Bounds on the spread of a 4a₁ hole in ozone

Ozone, O₃, lies in the yz plane, with z pointing from O along the bisector of its two equal bonds. It has O–O′ = 1.25 Å and ∠O′OO′ = 118°. Ĥ is the Coulomb Hamiltonian of 14 electrons (10 more are frozen) in 10 orbitals: 4a₁² 5a₁² 3b₂² 1b₁² 4b₂² 6a₁² 1a₂² of Hartree–Fock (RHF) in cc-pVDZ, and the 3 virtual combinations closest to the STO-3G space. Its rounded integrals define a finite-basis problem, not the continuum one. Energies are in eV, with totals counted from E(RHF) = −224.273 Eh. The Fock levels are 4a₁ −29.50 (61% on O′), 5a₁ −22.86 (52% on O′), 3b₂ −21.82 (73% on O′), 1b₁ −21.63 (61% on O), 4b₂ −15.21 (99% on O′), 6a₁ −14.75 (81% on O′), 1a₂ −13.15 (100% on O′), 2b₁ 0.13 (61% on O′), 7a₁ 11.57 (64% on O′) and 5b₂ 14.44 (55% on O′). Percentages are uncertified weights of orbitals on sets of like atoms and, below, of vectors in excitations i → a of the RHF determinant (only the largest are listed).

ψ is the lowest of 1294 ¹A₁ states (in C₂v). An electron is suddenly removed from 4a₁. Bound the probability F(t) that the ion is left less than t above ψ, from k Lanczos steps on the normalized hole state. Their diagonal and off-diagonal elements a_k and b_k are fixed by its first 2k energy moments (ψ comes from an untimed, verified diagonalization). Bounds are rounded outwards. Widths are taken from the printed bounds; other table entries, intermediate steps and diagnostics use unrounded values.

The 4a₁ spin orbital has occupation 0.9970, and its hole spreads over 3498 ²A₁ states with mean a₁ = 29.190, against Koopmans' 29.50. The variance, b₁² = 6.172², is 18% 3b₂ 1a₂ → 2b₁, 11% 5a₁ 3b₂ → 5b₂ and 11% 3b₂ 6a₁ → 5b₂. By Cantelli, F(21) ≤ 6.172²/(6.172² + 8.190²) ≈ 0.363 and F(45) ≥ 15.810²/(6.172² + 15.810²) ≈ 0.867.

With a₂ = 42.453 and b₂ = 14.862, the orthonormal polynomials at t = 33 are p₁ = 3.810/6.172 = 0.6173 and p₂ = (−9.453×0.6173 − 6.172)/14.862 = −0.8079. So a line at 33 can hold at most 1/(1 + 0.6173² + 0.8079²) ≈ 0.492. It does so when the Lanczos matrix is extended to 3×3 with the diagonal element 33 − 14.862×0.6173/(−0.8079) ≈ 44.4, which gives the rounded weights 0.4876 at 24.1, 0.4917 at 33 and 0.0207 at 58.9. By the Chebyshev–Markov–Stieltjes inequalities, its weight below t, without and with that line, encloses the true one: F(33) is in [0.487, 0.980]. No gap is needed.

The chain goes on with (a, b) = (62.3, 24.3), (67.6, 32.6), …, and 32 steps take 360 ms. The table bounds F(t), and its last row the most that any cell of a fine partition of the energy axis can hold:
t | k = 1 | k = 2 | k = 4 | k = 8 | k = 16 | k = 32
21 | [0, 0.363] | [0, 0.200] | [0, 0.101] | [0, 0.091] | [0.002, 0.060] | [0.008, 0.030]
25 | [0, 0.685] | [0, 0.623] | [0, 0.611] | [0.014, 0.500] | [0.025, 0.443] | [0.063, 0.346]
27 | [0, 0.889] | [0, 0.887] | [0.051, 0.815] | [0.078, 0.787] | [0.156, 0.716] | [0.242, 0.633]
29 | [0, 1] | [0.083, 0.953] | [0.253, 0.885] | [0.319, 0.859] | [0.408, 0.825] | [0.506, 0.781]
31 | [0.078, 1] | [0.301, 0.970] | [0.424, 0.930] | [0.535, 0.890] | [0.603, 0.863] | [0.684, 0.832]
33 | [0.275, 1] | [0.487, 0.980] | [0.543, 0.962] | [0.651, 0.919] | [0.717, 0.886] | [0.769, 0.859]
37 | [0.615, 1] | [0.696, 0.994] | [0.715, 0.989] | [0.767, 0.971] | [0.810, 0.943] | [0.838, 0.911]
45 | [0.867, 1] | [0.867, 1] | [0.908, 0.999] | [0.927, 0.997] | [0.946, 0.993] | [0.962, 0.986]
any one line | ≤ 1 | ≤ 0.93 | ≤ 0.77 | ≤ 0.71 | ≤ 0.57 | ≤ 0.40

Diagonalization (uncertified) finds the main lines 0.086 at 23.51 (57% 3b₂ 1a₂ → 2b₁), 0.13 at 26.26 (14% 4b₂ 6a₁ 1a₂ → 2b₁ 7a₁), 0.10 at 28.03 (15% 3b₂ 4b₂ 6a₁ → 2b₁²) and 0.085 at 29.29 (11% 4b₂ 6a₁ 1a₂ → 2b₁ 7a₁). The widest interval left, at t = 27, is 0.74 eV from the line at 26.26. At k = 32, the moments prove that no state of the ion holds half of the 4a₁ hole, so the orbital picture fails for it.

For each hole, the same bounds on F at a window's two ends bound the weight in it:
hole | occupation | a₁ | b₁ | k | heaviest Ritz line | window | weight in it
4a₁ | 0.997 | 29.19 | 6.17 | 32 | 0.386 at 27.26 | 25 to 29 | [0.160, 0.718]
5a₁ | 0.990 | 22.58 | 7.52 | 32 | 0.315 at 20.14 | 18 to 22 | [0.262, 0.735]
3b₂ | 0.984 | 22.27 | 6.36 | 32 | 0.719 at 20.52 | 19 to 23 | [0.689, 0.800]
1b₁ | 0.979 | 21.87 | 6.92 | 32 | 0.453 at 21.41 | 19 to 23 | [0.441, 0.481]
4b₂ | 0.992 | 15.27 | 6.98 | 32 | 0.808 at 12.63 | 11 to 15 | [0.807, 0.809]
6a₁ | 0.986 | 14.74 | 7.39 | 32 | 0.850 at 12.30 | 10 to 14 | [0.849, 0.850]
1a₂ | 0.912 | 14.73 | 6.06 | 32 | 0.913 at 13.08 | 11 to 15 | [0.912, 0.914]